Cluster expansion of a lattice gas on the ruby lattice: how to share the energy among clusters

The infinite ruby lattice has sites (−1,−1), (2,−1), (1,1), (3,1), (−1,2), (1,3), repeated with periods (5,0) and (0,5), with metric R² = x² + xy + y². Each site has an occupation n = 0 or 1, and H = Σ V nᵢnⱼ + Σ W nᵢnⱼnₖ − Σ μ nᵢ, counting each pair once, with couplings labelled by symmetry class. W₁ acts on every image of the equilateral triangle (1,1), (3,1), (1,3) (1/3 per site). W₂ acts on every image of the right triangle (2,−1), (1,1), (3,1) (2 per site).

class | R² | example | pairs per site
1 | 3 | (2,−1) to (1,1) | 1
2 | 4 | (1,1) to (3,1) | 1

Bound the ground-state energy per site, E₀, for (V₁, V₂, W₁, W₂, μ) = (3, 1, −1, 1, 2), (5, −3, 1, 1, 7) and (6, 3, 2, 1, 3).

With spatial averages θ = ⟨n⟩, P = ⟨nᵢnⱼ⟩ and T = ⟨nᵢnⱼnₖ⟩, the energy per site is E = V₁P₁ + V₂P₂ + (1/3)W₁T₁ + 2W₂T₂ − μθ. If a cluster's energy ε averages to E over its symmetry images, then E₀ ≥ min ε. Equal shares divide each coefficient by the number of such terms in the cluster. Optimized shares, from a linear program, move weight between terms that are congruent under the lattice's symmetries. Consistent marginals also allow differences of congruent products that are not in H, which average to zero too. Every bound is checked exactly on all states. The clusters need not be nested, and a site's letter also stands for its value.

sites | cluster | terms in θ, P₁, P₂, T₁, T₂ | states up to symmetry
6 | a (1,1), b (3,1), c (4,2), d (1,3), e (2,4), f (4,4) | 6, 2, 6, 2, 4 | 24
7 | a (2,−1), b (4,−1), c (1,1), d (3,1), e (−1,2), f (1,3), g (−1,4) | 7, 4, 5, 1, 8 | 72
9 | a (2,−1), b (4,−1), c (1,1), d (3,1), e (−1,2), f (4,2), g (1,3), k (−1,4), l (2,4) | 9, 6, 6, 1, 12 | 104
12 | a (4,−3), b (2,−1), c (4,−1), d (1,1), e (3,1), f (−1,2), g (4,2), k (1,3), l (−3,4), m (−1,4), o (2,4), p (4,4) | 12, 6, 12, 4, 12 | 752

The 6-site cluster can be checked by hand. The table below lists its states up to symmetry, with their sums of the terms in θ, P₁, P₂, T₁, T₂, and their energies.
For (3, 1, −1, 1, 2), equal shares for (θ, P₁, P₂, T₁, T₂) are (−1/3, 3/2, 1/6, −1/6, 1/2), which gives ε₁ ≥ −1. Adding (1/6)(a + f) − (1/12)(b + c + d + e), which averages to 0, gives ε₁′ ≥ −5/6.
For (5, −3, 1, 1, 7), equal shares are (−7/6, 5/2, −1/2, 1/6, 1/2), which gives ε₂ ≥ −6. Adding (7/6)(a + f) − (7/12)(b + c + d + e), which averages to 0, gives ε₂′ ≥ −29/6.
For (6, 3, 2, 1, 3), equal shares are (−1/2, 3, 1/2, 1/3, 1/2), which gives ε₃ ≥ −1.

abcdef | sums of its terms | 6ε₁ | 12ε₁′ | 6ε₂ | 12ε₂′ | 6ε₃
000000 | 0, 0, 0, 0, 0 | 0 | 0 | 0 | 0 | 0
000001 | 1, 0, 0, 0, 0 | −2 | −2 | −7 | 0 | −3
000010 | 1, 0, 0, 0, 0 | −2 | −5 | −7 | −21 | −3
000011 | 2, 0, 1, 0, 0 | −3 | −5 | −17 | −27 | −3
000101 | 2, 0, 0, 0, 0 | −4 | −7 | −14 | −21 | −6
000110 | 2, 1, 0, 0, 0 | 5 | 8 | 1 | −12 | 12
000111 | 3, 1, 1, 0, 0 | 4 | 8 | −9 | −18 | 12
001010 | 2, 0, 1, 0, 0 | −3 | −8 | −17 | −48 | −3
001011 | 3, 0, 3, 1, 0 | −4 | −8 | −29 | −58 | 2
001100 | 2, 0, 0, 0, 0 | −4 | −10 | −14 | −42 | −6
001101 | 3, 0, 1, 0, 0 | −5 | −10 | −24 | −48 | −6
001110 | 3, 1, 1, 0, 1 | 7 | 11 | −6 | −33 | 15
001111 | 4, 1, 3, 1, 1 | 6 | 11 | −18 | −43 | 20
010101 | 3, 0, 1, 0, 0 | −5 | −10 | −24 | −48 | −6
010111 | 4, 1, 2, 0, 1 | 6 | 11 | −16 | −39 | 15
011110 | 4, 2, 2, 0, 4 | 24 | 44 | 8 | −12 | 42
011111 | 5, 2, 4, 1, 4 | 23 | 44 | −4 | −22 | 47
100001 | 2, 0, 0, 0, 0 | −4 | −4 | −14 | 0 | −6
100011 | 3, 0, 1, 0, 0 | −5 | −7 | −24 | −27 | −6
100111 | 4, 1, 2, 0, 0 | 3 | 8 | −19 | −24 | 12
101011 | 4, 0, 3, 1, 0 | −6 | −10 | −36 | −58 | −1
101101 | 4, 0, 2, 0, 0 | −6 | −10 | −34 | −54 | −6
101111 | 5, 1, 4, 1, 1 | 5 | 11 | −28 | −49 | 20
111111 | 6, 2, 6, 2, 4 | 22 | 44 | −16 | −32 | 52

For (3, 1, −1, 1, 2), take particles only where y ≡ 1, 4, 7, 8 mod 10 (12-site cell). Its moments (θ, P₁, P₂, T₁, T₂) are (1/2, 0, 1/6, 0, 0), so E₀ ≤ −5/6. The table gives a lowest state of each cluster under equal shares, and its lower bounds. Gaps, in brackets, are relative to the ordering energy (a uniformly random configuration’s energy minus this one’s), 5/24 + 5/6 = 25/24. Consistent marginals gain nothing over optimized shares on these clusters.

sites | lowest state | equal | optimized
6 | 101011 | −1 (16%) | −5/6
7 | 1001101 | −33/35 (11%) | −5/6
9 | 011001011 | −17/18 (11%) | −5/6
12 | 101100101111 | −1 (16%) | −5/6

So E₀ = −5/6. On 6 sites equal shares pick 101011, which, averaged over the cluster's symmetries, gives ⟨b⟩ = 1/2 but ⟨a⟩ = 1, although these are congruent.

For (5, −3, 1, 1, 7), take particles only where x ≡ 2, 4 mod 5 (6-site cell). Its moments are (1/2, 0, 1/2, 1/2, 0), so E₀ ≤ −29/6. Gaps, in brackets, are relative to the ordering energy, −65/24 + 29/6 = 17/8. Consistent marginals gain nothing over optimized shares on these clusters.

sites | lowest state | equal | optimized
6 | 101011 | −6 (55%) | −29/6
7 | 1100101 | −26/5 (17%) | −29/6
9 | 110011011 | −37/6 (63%) | −29/6
12 | 111001101111 | −29/4 (114%) | −29/6

So E₀ = −29/6.

For (6, 3, 2, 1, 3), take particles only where x ≡ 2, 3 mod 5 (6-site cell). Its moments are (1/3, 0, 0, 0, 0), so E₀ ≤ −1. Gaps, in brackets, are relative to the ordering energy, 13/12 + 1 = 25/12. Consistent marginals gain nothing over optimized shares on these clusters. An entry “same” repeats the bound to its left.

sites | lowest state | equal | optimized
6 | 000101 | −1 | same
7 | 0100110 | −9/7 (14%) | −1
9 | 010011100 | −4/3 (16%) | −1
12 | 001000011001 | −1 | same

So E₀ = −1. On 7 sites equal shares pick 0100110, which gives ⟨c⟩ = 0 but ⟨b⟩ = 1/2.

The linear programs for the two largest clusters took 0.05 s on 9 sites and 0.2 s on 12 sites.